Ground state of 13 particles with the Coulomb repulsion 1/r on a sphere under gravity

13 identical classical particles lie on the sphere ρ² + z² = 1, each with the energy U = (1 + z) (ρ is the distance from the z axis). Each of the 78 pairs adds v = 1/r, with r the straight-line distance. Enclose the lowest energy E₀ over all configurations.

Bounds are rounded outwards (lower ones down, upper ones up). Gaps come from the printed bounds, and shares of the gap are rounded so that they add up.

The tangent in r² at r = 1.47 gives v ≥ 1.0204 − 0.15741r² (rounded outwards). All points lie in a ball of squared radius 1, so Σ_pairs r² ≤ 169, while U ≥ 0, and E₀ ≥ 52.9.

The best of 600 numerical descents (point group Cs), with its particles grouped by place on the meridian, and with distances and energies from the unrounded positions:
particles | ρ | z | azimuths φ (°) | nearest r | ΣU | Σv within
1 | 0.179 | 0.984 | 180 | 1.185 | 1.9839 | 0
6 | 0.91 to 0.99 | 0.12 to 0.42 | 0 67 125 180 235 293 | 0.9 to 1.03 | 7.4337 | 11.3477
2 | 0.876 | −0.483 | 32 328 | 0.904 | 1.0349 | 1.0642
3 | 0.69 to 0.76 | −0.72 to −0.65 | 101 180 259 | 0.87 to 0.89 | 0.9794 | 2.8122
1 | 0.156 | −0.988 | 0 | 0.872 | 0.0122 | 0
Pairs between rows add 4.8994 (1 with 2), 1.1157 (1 with 3), 1.6744 (1 with 4), 0.5000 (1 with 5), 8.6974 (2 with 3), 13.3172 (2 with 4), 3.7971 (2 with 5), 4.7731 (3 with 4), 2.2134 (3 with 5), 3.4194 (4 with 5). The total, verified and rounded up, gives E₀ ≤ 71.076.

Let K(x, x′) = Σ_m K_m(s, s′) cos m(φ − φ′), s being the place on the meridian. If each K_m is a positive semidefinite form in a few functions of s, then Σ_ij K, with i = j included, is a sum of squares. Subtracting it and sharing the one-body terms among the pairs gives E₀ ≥ 78 min [v − 2K(x, x′) + W(x) + W(x′)] with W = [U − K(x, x)]/12. With functions adapted to the trial configuration above, a semidefinite program picks K at sampled positions, and the minimum is then bounded rigorously on small cells that cover all positions. Its dual, the relaxed optimum, is a pair distribution that no configuration need have. The table gives its (uncertified) particle count and mean z in zones cut midway between the rows above. Gaps are relative to 13a|v′(a)| = 14.5, with a = 0.898 the median nearest distance.
functions for m = 0, 1, … | relaxed optimum | lower bound | gap | seconds
4 1 1 | 0.26 at 0.92, 4.61 at 0.51, 2.2 at −0.52, 5.86 at −0.72, 0.07 at −0.94 | 64.53 | 45% | 4.1
5 3 2 1 | 0.44 at 0.89, 6.38 at 0.25, 2.15 at −0.34, 3.6 at −0.76, 0.43 at −0.97 | 70.172 | 6.2% | 4.6
7 5 3 2 2 1 | 0.63 at 0.9, 6.76 at 0.21, 1.25 at −0.3, 3.88 at −0.75, 0.48 at −0.96 | 70.823 | 1.7% | 4.6
9 7 6 5 4 3 2 1 | 0.67 at 0.89, 5.86 at 0.3, 2.93 at −0.37, 2.65 at −0.74, 0.89 at −0.95 | 70.982 | 0.65% | 4.7
12 10 9 8 7 6 5 4 3 2 1 | 0.81 at 0.89, 5.81 at 0.28, 2.84 at −0.38, 2.63 at −0.74, 0.91 at −0.94 | 70.991 | 0.59% | 6.9

Of the best kernel's gap of 0.085 (with shares from unrounded values), 52% is the trial's Σ_ij K, led by m = 0 (23%), m = 5 (16%) and m = 1 (7%). Passing from sampled positions to whole cells loses 8%, and the rest is pairs above the minimum.

The number n of particles with z > cos(7π/32) ≈ 0.773 is 1 in the trial and 1.01 in the best kernel's relaxed optimum. Adding up the table's zones by their means would give 0.81, but the cut runs through a zone. Once n is fixed, pairs with two, one or no particles there can have separate minima. For n = 1 a new kernel gives 12 × 0.910193 + 66 × 0.910152 ≥ 70.992. One more kernel is made for n = 0 and one for n = 2 to 13 together (21 s in all), and each n takes the best bound from any kernel, the earlier ones included:
n | E, at least
0 | 70.993
1 | 70.992
2 | 70.993
3 | 71.000
4 | 71.006
5 | 71.012
6 | 71.017
7 | 71.023
8 | 71.028
9 | 71.032
10 | 71.037
11 | 71.041
12 | 71.044
13 | 71.047
No value of n is ruled out. In all, 70.992 ≤ E₀ ≤ 71.076, a gap of 0.58% against the tangent's 125%.